Weighted Anderson clusters for the spin-(1, ½) Heisenberg cross-coupled ladder

Each cell n ∈ ℤ has spins aₙ and bₙ of lengths 1 and ½ (ħ = 1), and

H = Σₙ [aₙ·aₙ₊₁ + bₙ·bₙ₊₁ + 0.5 aₙ·bₙ + aₙ·bₙ₊₁ + bₙ·aₙ₊₁].

Bound the ground-state energy per cell, e, by sharing each coupling among its copies in a finite cluster, equally and then optimally.

Gaps come from the printed, rounded bounds.

If the translates of K add up to H, then e is at least K's lowest level. All bounds are verified and rounded outwards. On the consecutive sites b₁, a₂, b₂, a₃, b₃, a₄ (written b₁…a₄), equal shares give

K = (1/2) (a₂·a₃ + a₃·a₄ + b₁·b₂ + b₂·b₃) + (1/4) (a₂·b₂ + a₃·b₃) + a₂·b₃ + (1/3) (b₁·a₂ + b₂·a₃ + b₃·a₄).

The sectors of K begin at −3.030 for total spin ½ (13 multiplets), −2.483 for 3/2 (17), −1.458 for 5/2 (12), 0.084 for 7/2 (5) and 2.5 for 9/2 (1). So e ≥ −3.030.

The lowest multiplet has ⟨a₂·a₃⟩ = −1.29 and ⟨a₃·a₄⟩ = −1.56; ⟨b₁·b₂⟩ = −0.55 and ⟨b₂·b₃⟩ = −0.26; ⟨a₂·b₂⟩ = 0.446 and ⟨a₃·b₃⟩ = 0.454; ⟨b₁·a₂⟩ = −0.60, ⟨b₂·a₃⟩ = −0.52 and ⟨b₃·a₄⟩ = −0.49. To first order, moving part of a positive coupling to a copy with a higher mean raises the level. Optimizing and rounding gives

K = 0.5 a₂·a₃ + 0.5 a₃·a₄ + b₂·b₃ + 0.25 a₂·b₂ + 0.25 a₃·b₃ + a₂·b₃ + 0.25 b₂·a₃ + 0.75 b₃·a₄.

The sectors of K begin at −2.930 for total spin ½, −2.930 for 3/2, −1.977 for 5/2, −0.509 for 7/2 and 2.5 for 9/2. So e ≥ −2.930. These shares leave b₁ out altogether.

Matrix-product states of bond dimension χ give e ≤ −2.322 (χ = 2), −2.519 (χ = 4), −2.568 (χ = 8), −2.575 (χ = 16), −2.577 (χ = 32) and −2.578 (χ = 48). For 10 of the 14 clusters tried, picked by their results, the table has the lower bound with equal shares, that level's total spin, and the bound with optimized shares. A gap is the distance to −2.578 as a fraction of |e| ≈ 2.578.

cluster | spins | states | equal shares | total spin | gap | optimized | gap | time
a₁…b₂ | 4 | 36 | −3.5 | 0 | 36% | −3.5 | 36% | 0.01 s
a₁…a₃ | 5 | 108 | −2.938 | 1 | 14% | −2.925 | 13% | 0.01 s
a₁…b₃ | 6 | 216 | −2.75 | 3/2 | 6.7% | −2.75 | 6.7% | 0.01 s
b₁…b₄ | 7 | 432 | −2.802 | 1 | 8.7% | −2.75 | 6.7% | 0.1 s
a₁…b₄ | 8 | 1296 | −2.811 | 0 | 9.0% | −2.75001 | 6.7% | 0.6 s
b₁…b₅ | 9 | 2592 | −2.782 | ½ | 7.9% | −2.720 | 5.5% | 0.7 s
a₁…a₅ | 9 | 3888 | −2.735 | 1 | 6.1% | −2.689 | 4.3% | 1 s
a₁…b₅ | 10 | 7776 | −2.680 | 3/2 | 4.0% | −2.649 | 2.8% | 3 s
b₁…a₆ | 10 | 7776 | −2.783 | ½ | 8.0% | −2.689 | 4.3% | 3 s
b₁…b₆ | 11 | 15552 | −2.711 | 1 | 5.2% | −2.649 | 2.8% | 11 s

So −2.649 ≤ e ≤ −2.578. The lower bound comes from the row a₁…b₅, by a separate certificate that is not printed. On b₁…b₅ optimizing gains 0.062. With the rest kept equal, reweighting aₙ·aₙ₊₁, bₙ·bₙ₊₁, aₙ·bₙ₊₁ and bₙ·aₙ₊₁ alone recovers over 99.9% of the unrounded gain; aₙ·bₙ alone, 1% (separate gains need not add up).

On a₁…b₅, the rounded shares below, listed from left to right, prove e ≥ −2.64901. This cluster's −2.649 in the table above uses the shares before rounding. At the optimum, some state of the lowest level gives all copies of a term one mean. The means are uncertified.

term | copies' means at equal shares | new shares | common mean at the optimum | trial state
aₙ·aₙ₊₁ | −1.39, −1.22, −1.22, −1.39 | 0.17, 0.33, 0.33, 0.17 | −1.288 | −1.257
bₙ·bₙ₊₁ | −0.35, −0.30, −0.30, −0.35 | 0.17, 0.33, 0.33, 0.17 | −0.322 | −0.314
aₙ·bₙ | 0.50, 0.50, 0.50, 0.50, 0.50 | 0.1, 0.1, 0.1, 0.1, 0.1 | 0.500 | 0.500
aₙ·bₙ₊₁ | −0.69, −0.61, −0.61, −0.69 | 0.17, 0.33, 0.33, 0.17 | −0.644 | −0.628
bₙ·aₙ₊₁ | −0.69, −0.61, −0.61, −0.69 | 0.17, 0.33, 0.33, 0.17 | −0.644 | −0.628

Periodic rings have the uncertified energies per cell −2.7500 for 4 cells (below [−2.649, −2.578]), −2.2365 for 5 (above) and −2.6488 for 6 (inside).

With coupling J on aₙ·aₙ₊₁, bₙ·bₙ₊₁, aₙ·bₙ₊₁ and bₙ·aₙ₊₁, the cluster b₁…a₄ has these rounded best shares. The upper bounds use χ ≤ 16.

J | equal-share bound | shares of aₙ·aₙ₊₁ | bₙ·bₙ₊₁ | aₙ·bₙ | bₙ·aₙ₊₁ | e ≥ | e ≤
0.25 | −0.733 | 0.15, 0.1 | 0, 0.25 | 0.05, 0.45 | 0, 0.15, 0.1 | −0.634 | −0.610
0.5 | −1.408 | 0.25, 0.25 | 0, 0.5 | 0.25, 0.25 | 0, 0.25, 0.25 | −1.347 | −1.162
1.5 | −4.659 | 0.75, 0.75 | 0, 1.5 | −0.25, 0.75 | 0, 0.5, 1 | −4.517 | −3.988
2 | −6.288 | 1, 1 | 0, 2 | −0.5, 1 | 0, 0.5, 1.5 | −6.105 | −5.401